Lower bounds from smaller clusters, for t d π⁻ π⁻ μ⁻

Five point charges move in continuous three-dimensional space, with H = Σ pᵢ²/2mᵢ + Σᵢ<ⱼ qᵢqⱼ/rᵢⱼ and ħ = 1. Particles 1 to 5 are t, d, π⁻, π⁻, μ⁻, with charges +1, +1, −1, −1, −1 and masses 26.58, 17.75, 1.321, 1.321, 1 in muon masses, so that energies are in muonic hartree. Only Coulomb forces act, and nothing decays. E is the bottom of the spectrum, at zero total momentum, with identical particles symmetric in space. Labels such as 13 name groups of particles. Bound E by splitting H.

Bounds are rounded outwards (lower ones down, upper ones up), with each ν in the sums over pairs rounded down. Gaps, and percentages of them, come from the printed numbers.

If H is split into pieces, E is at least the sum of their ground energies. An attraction −g/r with kinetic energy νk²/2, where the momentum k is conjugate to the separation, has the ground energy −g²/(2ν). An isolated pair has ν = 1/mᵢ + 1/mⱼ:
attracting pairs | g | ν | energy alone
13, 14 | 1 | 1/26.58 + 1/1.321 | −0.6292
15 | 1 | 1/26.58 + 1 | −0.4819
23, 24 | 1 | 1/17.75 + 1/1.321 | −0.6147
25 | 1 | 1/17.75 + 1 | −0.4733

Drop the repulsions (12, 34, 35, 45) and divide each particle's kinetic energy equally among its attractions. Rounded down, the pairs get ν₁₃ = ν₁₄ = 0.3910; ν₁₅ = 0.5125; ν₂₃ = ν₂₄ = 0.3972; ν₂₅ = 0.5187, so E ≥ −½[2 × 1/0.3910 + 1/0.5125 + 2 × 1/0.3972 + 1/0.5187] ≥ −7.0148. Better, particle 1 gives 0.5 to 13 and 0.5 to 14; 2 gives 0.5 to 23 and 0.5 to 24; 3 gives 0.51 to 13 and 0.49 to 23; 4 gives 0.51 to 14 and 0.49 to 24; 5 gives 0.5 to 15 and 0.5 to 25. Then ν₁₃ = ν₁₄ = 0.4048; ν₁₅ = ν₂₅ = 0.5; ν₂₃ = ν₂₄ = 0.3991, and E ≥ −½[2 × 1/0.4048 + 2 × 1/0.5 + 2 × 1/0.3991] ≥ −6.9760.

At zero total momentum p₁ can be eliminated, and any combination Σcₙpₙ with cⱼ − cᵢ = 1 (and c₁ = 0) is conjugate to the separation of i and j. A semidefinite program picks
k₁₃ = 0.187p₂ + p₃ + 0.102p₄ + 0.103p₅, ν₁₃ = 0.475
k₁₄ = 0.187p₂ + 0.102p₃ + p₄ + 0.103p₅, ν₁₄ = 0.475
k₁₅ = 0.125p₂ + 0.069p₃ + 0.069p₄ + p₅, ν₁₅ = 0.582
k₂₃ = −0.205p₂ + 0.795p₃ − 0.084p₄ − 0.082p₅, ν₂₃ = 0.48
k₂₄ = −0.205p₂ − 0.084p₃ + 0.795p₄ − 0.082p₅, ν₂₄ = 0.48
k₂₅ = −0.138p₂ − 0.055p₃ − 0.055p₄ + 0.862p₅, ν₂₅ = 0.586
To three decimals, Σνk² is 0.094p₂² + 0.791p₃² + 0.791p₄² + 1.034p₅² + 0.075p₂·p₃ + 0.075p₂·p₄ + 0.075p₂·p₅ + 0.075p₃·p₄ + 0.077p₃·p₅ + 0.077p₄·p₅, and twice the kinetic energy is 0.094p₂² + 0.795p₃² + 0.795p₄² + 1.038p₅² + 0.075p₂·p₃ + 0.075p₂·p₄ + 0.075p₂·p₅ + 0.075p₃·p₄ + 0.075p₃·p₅ + 0.075p₄·p₅. Unrounded, the latter minus the former is positive semidefinite. So E ≥ −½[2 × 1/0.475 + 1/0.582 + 2 × 1/0.48 + 1/0.586] ≥ −5.9010.

A triple can also keep part of a repulsion. Each takes a positive part of the kinetic form, which fixes its three ν (rounded here, with their shares of the isolated values; the rest of each is spent in triples that lack that pair). Its energy is at least inf (hφ)/φ for its Hamiltonian h and any φ > 0 (Barta). Here log φ is a polynomial of 255 terms in compactified distances, and Bernstein expansions verify the infimum. With optimized shares:
134: potential −0.18/r₁₃ − 0.18/r₁₄ + 0.5/r₃₄, with ν₁₃ = 0.09702 (12%), ν₁₄ = 0.09702 (12%), ν₃₄ < 0.00001. Its pair 13 alone would have −0.1670, and the triple is above −0.16731.
135 (and likewise 145): potential −0.42/r₁₃ − 0.49/r₁₅ + 0.5/r₃₅, with ν₁₃ = 0.2240 (28%), ν₁₅ = 0.3049 (29%), ν₃₅ = 0.3416 (19%). Its pair 15 alone would have −0.3937, and the triple is above −0.39822.
234: potential −0.18/r₂₃ − 0.18/r₂₄ + 0.5/r₃₄, with ν₂₃ = 0.09893 (12%), ν₂₄ = 0.09893 (12%), ν₃₄ < 0.00001. Its pair 23 alone would have −0.1638, and the triple is above −0.16411.
235 (and likewise 245): potential −0.42/r₂₃ − 0.49/r₂₅ + 0.5/r₃₅, with ν₂₃ = 0.2244 (28%), ν₂₅ = 0.3054 (29%), ν₃₅ = 0.2527 (14%). Its pair 25 alone would have −0.3931, and the triple is above −0.39791.
123 (and likewise 124): potential −0.4/r₁₃ − 0.4/r₂₃ + 0.49/r₁₂, with ν₁₃ = 0.2903 (37%), ν₂₃ = 0.2903 (36%), ν₁₂ < 0.0001. Its pair 13 alone would have −0.2756, and the triple is above −0.27868.
125: potential −0.02/r₁₅ − 0.02/r₂₅ + 0.02/r₁₂, with ν₁₅ = 0.01817 (1.8%), ν₂₅ = 0.01861 (1.8%), ν₁₂ < 0.00001. Its pair 15 alone would have −0.01101, and the triple is above −0.01314.
So E ≥ −0.16731 − 2 × 0.39822 − 0.16411 − 2 × 0.39791 − 2 × 0.27868 − 0.01314 ≥ −2.4942.

From above, 300 correlated Gaussians give E ≤ −1.3829, in ball arithmetic. Relative to that energy:
pieces | E ≥ | gap | seconds
pairs, equal shares | −7.0148 | 407% | –
pairs, tuned shares | −6.9760 | 404% | –
pairs, mixed momenta | −5.9010 | 327% | 0.06
triples | −2.4942 | 80% | 160
Thus −2.4942 ≤ E ≤ −1.3829, from the row for triples. Triples close 75% of the gap that pairs leave.

The rest is uncertified. The triples' own trial energies add up to −2.4684, so up to about 2.3% of their gap comes from bounding them, and the rest from the splitting. With the repulsions dropped, the best triples would give about −5.63. In the Gaussian state the repulsion is 0.724 (12), 0.584 (34) and 0.782 (35, 45), or 46% of the pairs' gap of 4.5181. Each triple's mean in that state exceeds its bound. The last column is the loss, relative to |E|, of the best splitting without that triple and its copies.
triple | mean | excess, over all copies | loss without it
134 | 0.05885 | 0.22616 | 3.7%
135 (×2) | −0.27581 | 0.24482 | 18%
234 | 0.06243 | 0.22654 | 3.6%
235 (×2) | −0.27336 | 0.24910 | 18%
123 (×2) | −0.20142 | 0.15452 | 39%
125 | −0.00302 | 0.01012 | under 0.5%

The relaxations' optimal ⟨1/r⟩, beside the Gaussian state's:
pairs | coupling | pairs' optimum | triples' optimum | Gaussians
12 | +1 | dropped | 0.38 | 0.724
13, 14 | −1 | 2.11 | 0.92 | 0.956
15 | −1 | 1.72 | 0.82 | 0.533
23, 24 | −1 | 2.08 | 0.91 | 0.939
25 | −1 | 1.71 | 0.83 | 0.532
34 | +1 | dropped | under 0.005 | 0.584
35, 45 | +1 | dropped | under 0.005 | 0.391